Hydrogen in a hard sphere with a tetrahedral field, an axial octupole and a magnetic field

In atomic units and without spin, H = ½(p + A)² − 1/r + 0.5(x²z − y²z) + 0.09(2z³ − 3x²z − 3y²z), with A = (−y, x, 0), in the continuum ball r < 2, with ψ = 0 at its wall. Enclose E, the lowest level with L_z ≡ 1 mod 2. Levels are counted within that sector.

Bounds are rounded outwards (lower ones and floors down, upper ones up). Gaps come from the printed numbers.

Split off U = 0.5(x²z − y²z) + 0.09(2z³ − 3x²z − 3y²z) + 0.5(x² + y²), which is at least −1.54 − 1.44 = −2.98 in the ball. The rest, including L_z, separates, and local energies bound its first levels:
level | orbital (m) | at least | with U = −2.98
1 | 2p (−1) | 0.576 | −2.404
2 | 3d (−1) | 2.327 | −0.653
3 | 4f (−3) | 2.342 | −0.638
4 | 2p (1) | 2.576 | −0.404
5 | 3d (1) | 4.327 | 1.347
6 | 4f (−1) | 4.342 | 1.362
7 | 5g (−3) | 4.646 | 1.666
8 | 6h (−5) | 5.245 | 2.265
9 | 3p (−1) | 5.269 | 2.289
10 | 4f (1) | 6.342 | 3.362
11 | 5g (−1) | 6.646 | 3.666
12 | 6h (−3) | 7.245 | 4.265

Try f = r(2 − r)Y(1, −1), where Y(ℓ, m) are normalized spherical harmonics with Condon–Shortley signs.
  (x²z − y²z)Y(1, −1) = r³[−(2√5/35)Y(2, 1) + (√30/105)Y(4, 1) + (√210/105)Y(4, −3)], and ⟨r³⟩ = 7/3.
  (2z³ − 3x²z − 3y²z)Y(1, −1) = r³[−(6√5/35)Y(2, −1) + (2√30/21)Y(4, −1)], and ⟨r³⟩ = 7/3.
  (x² + y²)Y(1, −1) = r²[(4/5)Y(1, −1) − (2√14/35)Y(3, −1)], and ⟨r²⟩ = 5/3.
With ⟨½p²⟩ = 21/8 and ⟨1/r⟩ = 7/8, E ≤ 2.625 − 0.875 − 1 + 2/3 ≤ 1.417, and the variance is 3.093. Temple's bound E ≥ ⟨H⟩ − variance/(ρ − ⟨H⟩) needs a floor ρ under level 2 but above ⟨H⟩, and −0.653 is too low.

To raise it, replace U by sU − 2.98(1 − s), so that every level rises with s. A floor ρ for one level then stays valid at larger s. There, each negative root of (H − ρ)v = μ(H − ρ)²v in a basis gives a floor ρ + 1/μ for one of the levels below (Lehmann). With 504 polynomials, and each s chosen beforehand from their Ritz values:
s | floor used | new floors, from level 1 | seconds, given the matrices
0.15 | 4.265 for level 12 | −1.874, −0.140, −0.059, 0.128, 1.857, 1.893, 2.225, 2.820, 2.866, 3.884, 4.194 | 0.2
0.2 | 4.194 for level 11 | −1.698, 0.030, 0.134, 0.305, 2.026, 2.071, 2.410, 2.997, 3.066, 4.057 | 0.08
0.4 | 4.057 for level 10 | −0.994, 0.706, 0.902, 1.017, 2.696, 2.782, 3.148, 3.710, 3.867 | 0.07
0.5 | 3.710 for level 8 | −0.643, 1.042, 1.285, 1.374, 3.029, 3.137, 3.514 | 0.07
0.55 | 3.514 for level 7 | −0.468, 1.209, 1.475, 1.553, 3.196, 3.314 | 0.07
0.95 | 3.196 for level 5 | 0.925, 2.543, 2.948, 3.024 | 0.08
1 | 2.948 for level 3 | 1.099, 2.709 | 0.08
With ρ = 2.709 as the floor for level 2, the single function f gives E ≥ 1.4167 − 3.093/1.292 ≥ −1.0. Two orthogonal functions, each normalized, do better:
function | row of H | row of H² | coefficient
r(2 − r)Y(1, −1) | 1.4167, 1.2781 | 5.0997, 17.2956 | 5
r(2 − r)(r − 5/4)Y(1, −1) | 1.2781, 6.6827 | 17.2956, 82.4798 | −1
That mixture has ⟨H⟩ ≈ 29.3192/26 ≈ 1.1277, ⟨H²⟩ ≈ 37.0163/26 ≈ 1.4237 and variance 0.152, so 1.031 ≤ E ≤ 1.128.

Lehmann's lower bound is Temple's for the best mixture. Here it and Ritz's upper bound use polynomials in r, x, y and z that vanish at the wall, and Δ ≈ 1.61 is the distance to level 2.
degree | functions | Lehmann from 2.709 | Ritz | gap/Δ | seconds, given the matrices
2 | 2 | −1.0 | 1.5 | 1.6 | 0.003
3 | 6 | 1.040 | 1.117 | 0.048 | 0.003
4 | 14 | 1.049 | 1.111 | 0.039 | 0.003
5 | 26 | 1.088 | 1.102 | 0.0087 | 0.003
6 | 44 | 1.09862 | 1.09952 | 5.6e-4 | 0.004
8 | 100 | 1.099375 | 1.099444 | 4.3e-5 | 0.007
10 | 190 | 1.09943921 | 1.09943979 | 3.6e-7 | 0.02
The first floor, −0.653, is below E itself.

The best function has ⟨x²z − y²z⟩ ≈ −0.0416 (f has 0), ⟨2z³ − 3x²z − 3y²z⟩ ≈ −0.0938 (f has 0) and ⟨x² + y²⟩ ≈ 1.03 (f has 1.33), and its largest weights are 0.9939 on Y(1, −1), 0.0020 on Y(3, −1), 0.0014 on Y(2, −1), 0.0012 on Y(4, −3) and 0.0012 on Y(2, 1) (uncertified).

Scaling the applied fields:
factor | steps in s | level 2's floor before | after | lower | upper
0.1 | 1 | 1.378 | 1.681 | 1.48144 | 1.48145
0.3 | 1 | 0.982 | 1.924 | 1.32483 | 1.32484
0.7 | 4 | 0.190 | 2.516 | 1.13790 | 1.13791
1 | 7 | −0.653 | 2.709 | 1.09943 | 1.09944
At factor 1.3 no bound was found.